A wire network of seven cells at flux 3/8 per square

· · 1 ·
2 3 4 ·
5 3 4 6
5 7 · ·

Equal digits mark the unit squares of one cell, and thin wires follow the cells' outlines. With f = 3/8 flux quanta per square, bound the lowest eigenvalue λ of (−i d/ds − a)², where a is the vector potential along a wire and junctions are Kirchhoff. In a superconductor, λ sets the Little–Parks shift of Tc.

Bounds are rounded outwards (lower ones down, upper ones up). Percentages come from the printed bounds.

From the picture's lower left corner, the junctions are at A(1, 3), B(2, 3), C(3, 3), D(0, 2), E(1, 2), F(3, 2), G(1, 1), H(2, 1), I(3, 1), J(1, 0). A ring of length P whose flux is δ from an integer costs at least (2πδ/P)². Share out each wire's kinetic energy among rings:

cells enclosed | wires | P | flux | level | share | share×level ≥
1 | BC BC′ | 4 | 3/8 | 9π²/256 | 1/6 | 0.0578
2 | AD AE DE | 4 | 3/8 | 9π²/256 | 1/6 | 0.0578
5 | DE DJ EG GJ | 6 | 3/4 | π²/144 | 1/6 | 0.0114
6 | FI FI′ | 4 | 3/8 | 9π²/256 | 1/6 | 0.0578
7 | GH GJ HJ | 4 | 3/8 | 9π²/256 | 1/6 | 0.0578
3, 4 | AB AE BC CF EG FI GH HI | 8 | 3/2 | π²/64 | 1/6 | 0.0257
3, 5 | AB AE BH DE DJ GH GJ | 10 | 3/2 | π²/100 | 1/3 | 0.0328
1, 4, 6 | BC′ BH CF FI′ HI | 10 | 3/2 | π²/100 | 1/2 | 0.0493
2, 3, 7 | AB AD BH DE EG GJ HJ | 10 | 3/2 | π²/100 | 1/6 | 0.0164
2, 5, 7 | AD AE DJ EG GH HJ | 10 | 3/2 | π²/100 | 1/3 | 0.0328
1, 2, 3, 4, 7 | AB AD BC′ CF DE EG FI GJ HI HJ | 14 | 21/8 | 9π²/3136 | 1/6 | 0.0047
2, 3, 4, 5, 6, 7 | AB AD BC CF DJ FI′ HI HJ | 14 | 27/8 | 9π²/3136 | 1/6 | 0.0047

No wire's shares may exceed 1 in all, and each wire collects share×level from every ring through it. The phase θ is for later.

wire | cells beside it | ℓ | θ = 2πf∫x dy | share used | cost per probability
AB | 3 | 1 | 0 | 1 | 0.0257 + 0.0328 + 0.0164 + 0.0047 + 0.0047 = 0.0843
AD | 2 | 2 | 0 | 1 | 0.0578 + 0.0164 + 0.0328 + 0.0047 + 0.0047 = 0.1164
AE | 2, 3 | 1 | −3π/4 | 1 | 0.0578 + 0.0257 + 0.0328 + 0.0328 = 0.1491
BC | 1, 4 | 1 | 0 | 1/2 | 0.0578 + 0.0257 + 0.0047 = 0.0882
BC′ | 1 | 3 | −3π/4 | 5/6 | 0.0578 + 0.0493 + 0.0047 = 0.1118
BH | 3, 4 | 2 | −3π | 1 | 0.0328 + 0.0493 + 0.0164 = 0.0985
CF | 4 | 1 | −9π/4 | 1 | 0.0257 + 0.0493 + 0.0047 + 0.0047 = 0.0844
DE | 2, 5 | 1 | 0 | 1 | 0.0578 + 0.0114 + 0.0328 + 0.0164 + 0.0047 = 0.1231
DJ | 5 | 3 | 0 | 1 | 0.0114 + 0.0328 + 0.0328 + 0.0047 = 0.0817
EG | 3, 5 | 1 | −3π/4 | 1 | 0.0114 + 0.0257 + 0.0164 + 0.0328 + 0.0047 = 0.0910
FI | 4, 6 | 1 | −9π/4 | 1/2 | 0.0578 + 0.0257 + 0.0047 = 0.0882
FI′ | 6 | 3 | −3π | 5/6 | 0.0578 + 0.0493 + 0.0047 = 0.1118
GH | 3, 7 | 1 | 0 | 1 | 0.0578 + 0.0257 + 0.0328 + 0.0328 = 0.1491
GJ | 5, 7 | 1 | −3π/4 | 1 | 0.0114 + 0.0578 + 0.0328 + 0.0164 + 0.0047 = 0.1231
HI | 4 | 1 | 0 | 1 | 0.0257 + 0.0493 + 0.0047 + 0.0047 = 0.0844
HJ | 7 | 2 | −3π/2 | 1 | 0.0578 + 0.0164 + 0.0328 + 0.0047 + 0.0047 = 0.1164

The cheapest wire bounds the whole, so λ ≥ 0.0817, set by DJ. From above, London's trial state has constant modulus. If its phase winds (0, 0, 1, 1, 1, 0, 0) times around the cells, its loop currents 2πj obey Kirchhoff's equations, with lengths as resistances and winding − flux as the source:

4j₁ − j₄ = −3/8
4j₂ − j₃ − j₅ = −3/8
−j₂ + 6j₃ − 2j₄ − j₅ − j₇ = 1 − 3/4
−j₁ − 2j₃ + 6j₄ − j₆ = 1 − 3/4
−j₂ − j₃ + 6j₅ − j₇ = 1 − 3/4
−j₄ + 4j₆ = −3/8
−j₃ − j₅ + 4j₇ = −3/8

Thus j ≈ (−0.08878, −0.08345, 0.02344, 0.01989, 0.01776, −0.08878, −0.08345), and Σj×(right side) ≈ 0.1444. Times 4π², over the total length 25, this gives λ ≤ 0.2281. The windings (0, 0, 1, 1, 1, 1, 0) give the next-lowest value, 0.3635.

Solving on each wire gives an exact count. The levels below k² number Σ⌊kℓ/π⌋ plus the negative pivots of the Hermitian matrix with diagonal Σ cot kℓ and off-diagonals −Σexp(iθ)/sin kℓ.

Here every kℓ is below π, so only the pivots count.

k | pivots, A to J | count
0.457 | 4.84, 3.98, 3.54, 2.57, 3.44, 2.79, 4.60, 3.78, 1.64, 0.00058 | 0
0.4571 | 4.84, 3.98, 3.54, 2.57, 3.44, 2.79, 4.59, 3.78, 1.64, −0.0026 | 1

The count gives 0.208849 ≤ λ ≤ 0.208941. The rings reach 39% of that upper bound, and London's exceeds it by 9.2%.

The three methods at this and other fields:

flux f | rings' bound, best shares | λ | London's bound | windings
1/16 | 0.0233 | 0.0432 to 0.0433 | 0.0439 | (0, 0, 0, 0, 0, 0, 0)
1/8 | 0.0657 | 0.123 to 0.124 | 0.168 | (0, 0, 1, 0, 0, 0, 0)
3/16 | 0.0854 | 0.173 to 0.174 | 0.202 | (0, 0, 1, 0, 0, 0, 0)
1/4 | 0.121 | 0.204 to 0.205 | 0.234 | (0, 0, 0, 1, 1, 0, 0)
3/8 | 0.0867 | 0.208849 to 0.208941 | 0.229 | (0, 0, 1, 1, 1, 0, 0)
1/2 | 0.111 | 0.279 to 0.280 | 0.395 | (0, 0, 1, 1, 1, 1, 1)